Delsarte–Yudin bounds for 49 particles on the sphere S³ with the Yukawa repulsion exp(−5r)/r

N = 49 classical particles lie on the unit sphere in ℝ⁴, and r is the chord between two. The energy E sums exp(−5r)/r over all 1176 pairs, and E₀ is its minimum.

Bounds are rounded outwards (lower ones down, upper ones up). Gaps come from the printed bounds, and shares of the gap are rounded so that they add up.

Write exp(−5r)/r as f(t), with t = x·y = 1 − r²/2. The zonal polynomials of S³ are P₁ = t, P₂ = (4t² − 1)/3, P₃ = 2t³ − t, P₄ = (16t⁴ − 12t² + 1)/5, P₅ = (16t⁵ − 16t³ + 3t)/3, P₆ = (64t⁶ − 80t⁴ + 24t² − 1)/7, P₇ = 16t⁷ − 24t⁵ + 10t³ − t, … By the addition theorem, each structure factor S_k = 1 + (2/49) Σ_pairs P_k(t) is a sum of squares. For h = Σ c_k P_k,
E = 1200.5 c₀ − 24.5 h(1) + Σ_pairs (f − h) + 24.5 Σ_(k≥1) c_k S_k,
so E₀ ≥ 1200.5 c₀ − 24.5 h(1) if h ≤ f and c₁, c₂, … ≥ 0.

Where should h touch f? The uniform moments are ⟨t^j⟩ = 0, 1/4, 0, 1/8, 0, 5/64, 0, 7/128, … If S₁ to S_m vanished, a particle's 48 partners would have Σ t^j = 49⟨t^j⟩ − 1 = −1, 45/4, −1, 41/8, −1, 181/64, −1, 215/128, … up to j = m. Rule m, the Gauss or Radau quadrature for these sums, puts w partners at each root t of a polynomial. As f's derivatives are nonnegative, its Hermite interpolant there is an h ≤ f. Each has c_k ≥ 0, and proves E₀ ≥ 24.5 Σ w f. The last column is the rule's own 1 + Σ w P_(m+1)(t), which no real configuration can make negative. All entries are calculated from the unrounded t and w.
m | polynomial | t (w) | f(t) | lower bound | S_(m+1)
1 | 48t + 1 | −0.021 (48) | 0.0005524 | 0.64 | −15
2 | (t + 1)(188t − 41) | −1 (9.41), 0.218 (38.59) | 2.270×10⁻⁵, 0.001540 | 1.46 | −16
3 | 176t² + 12t − 41 | −0.518 (23.34), 0.450 (24.66) | 9.448×10⁻⁵, 0.005026 | 3.09 | −7.8
4 | (t + 1)(246t² − 58t − 41) | −1 (3.26), −0.307 (25.92), 0.543 (18.82) | 2.270×10⁻⁵, 0.0001908, 0.008770 | 4.16 | −7.7
5 | 70t³ + 12t² − 31t − 2 | −0.727 (11.11), −0.064 (23.08), 0.619 (13.81) | 4.961×10⁻⁵, 0.0004668, 0.01455 | 5.199 | −3.8
6 | (t + 1)(464t³ − 54t² − 174t + 9) | −1 (1.39), −0.583 (14.25), 0.051 (20.58), 0.649 (11.79) | 2.270×10⁻⁵, 7.682×10⁻⁵, 0.0007409, 0.01803 | 5.607 | −2.4
7 | 304t⁴ + 160t³ − 168t² − 60t + 9 | −0.855 (4.62), −0.448 (14.25), 0.117 (18.21), 0.660 (10.92) | 3.407×10⁻⁵, 0.0001184, 0.0009788, 0.01969 | 5.747 | 1.7
At m = 8, the rule has a root outside (−1, 1). Rule 7 has S₉ = 6.1, S₁₀ = −0.16, S₁₁ = −2.4, S₁₂ = 1.6, S₁₃ = 0.79.

For an explicit h of degree 6, round the nodes to −1, −0.6, −0.6, 0.05, 0.05, 0.65, 0.65 (doubled where h is tangent). Calculated unrounded and shown to 6 decimals, f's divided differences are
order 0: 0.000023, 0.000073, 0.000073, 0.000737, 0.000737, 0.018225, 0.018225
order 1: 0.000126, 0.000227, 0.001022, 0.003061, 0.029147, 0.134951
order 2: 0.000253, 0.001223, 0.003138, 0.043476, 0.17634
order 3: 0.000924, 0.002946, 0.03227, 0.221441
order 4: 0.001926, 0.02346, 0.151336
order 5: 0.013051, 0.102301
order 6: 0.054091
h = 0.000023 + 0.000126(t + 1) + 0.000253(t + 1)(t + 0.6) + 0.000924(t + 1)(t + 0.6)² + 0.001926(t + 1)(t + 0.6)²(t − 0.05) + 0.013051(t + 1)(t + 0.6)²(t − 0.05)² + 0.054091(t + 1)(t + 0.6)²(t − 0.05)²(t − 0.65)
= 0.000578 + 0.003273t − 0.00129t² − 0.013284t³ + 0.028115t⁴ + 0.091483t⁵ + 0.054091t⁶
= 0.007996 + 0.025219 P₁ + 0.037667 P₂ + 0.039099 P₃ + 0.029915 P₄ + 0.017153 P₅ + 0.005916 P₆.
Here f − h = (t + 1)(t + 0.6)²(t − 0.05)²(t − 0.65)² f⁽⁷⁾(ξ)/5040 ≥ 0, h(1) = 0.16297 and E₀ ≥ 5.60.

Rule 7 violates S₁₀ ≥ 0. Linear programs go further, with h ≤ f proved in interval arithmetic.
degree | k > 7 held at S_k ≈ 0 | nearest shells t (w) with w ≥ 0.01, uncertified | lower bound | next S_k ≤ −0.002 (k ≤ 24) | seconds
10 | 10 | −0.446 (14.22), 0.117 (18.19), 0.66 (10.91) | 5.748 | S₁₁ = −2.5 | 0.07
11 | 11 | −0.217 (7.34), 0.151 (15.78), 0.663 (10.69) | 5.771 | S₁₂ = −0.63 | 0.07
12 | 10, 11, 12 | −0.159 (7.26), 0.161 (14.8), 0.663 (10.64) | 5.774 | S₁₃ = −0.68 | 0.06
13 | 10, 11, 12, 13 | −0.074 (7.65), 0.178 (12.91), 0.664 (10.59) | 5.778 | S₂₀ = −0.80 | 0.05
24 | 10, 11, 12, 13, 20 | −0.058 (7.59), 0.181 (12.55), 0.664 (10.59) | 5.779 | – | 0.1

The best of 1000 numerical descents has, numerically, 26 kinds of site, with t from −0.978 to 0.723. Its verified energy gives 5.779 ≤ E₀ ≤ 5.916. Relative to the upper bound, the gap is 89% at degree 1, 75% at 2, 48% at 3, 30% at 4, 12% at 5, 5.2% at 6, 2.9% at 7, 2.8% at 10, 2.5% at 11, 2.4% at 12, 2.3% at 13 and 2.3% at 24.

Of the remaining gap of 0.137, Σ (f − h) supplies 51.4% (all shares are uncertified, and from unrounded values). Here the trial's pairs are assigned to the relaxed optimum's nearest shell in t:
r | partners, relaxed | partners, trial | share of gap
0.820 | 10.6 | 10.82 | 45.2%
1.280 | 12.6 | 12.08 | 4.6%
1.455 | 7.59 | 8.12 | 0.2%
1.673 | 5.79 | 5.67 | 0.1%
1.759 | 7.22 | 5.92 | under 0.1%
1.851 | 1.12 | 2.78 | under 0.1%
1.944 | 3.15 | 2.61 | 1.3%
The S_k supply 48.6%, with 11.7% from those that the next table leaves out. Forbidding P_k at degree 24 adds the last column to the relative gap. A 0 means zero within the solvers' tolerance.
k | c_k | relaxed S_k | trial S_k | share of gap | loss
1 | 0.0277 | 0 | 3.3×10⁻⁶ | under 0.1% | 96%
2 | 0.0422 | 0 | 0.00055 | 0.4% | 82%
5 | 0.0237 | 0 | 0.0061 | 2.6% | 24%
6 | 0.0113 | 0 | 0.021 | 4.2% | 8.5%
7 | 0.00336 | 0 | 0.30 | 18.4% | 2.0%
8 | 0 | 2.5 | 2.7 | 0% | 0
9 | 0 | 4.4 | 3.0 | 0% | 0
10 | 0.000650 | 0 | 0.43 | 5.1% | 0.022%
11 | 0.00111 | 0 | 0.31 | 6.2% | 0.38%

No slack term can exceed the gap, so a ground state has every r ≥ 0.44 (by interval bounds on the last f − h; the trial's least is 0.744) and S₁ ≤ 0.137/(24.5c₁) ≤ 0.21, or |Σx| ≤ 3.3.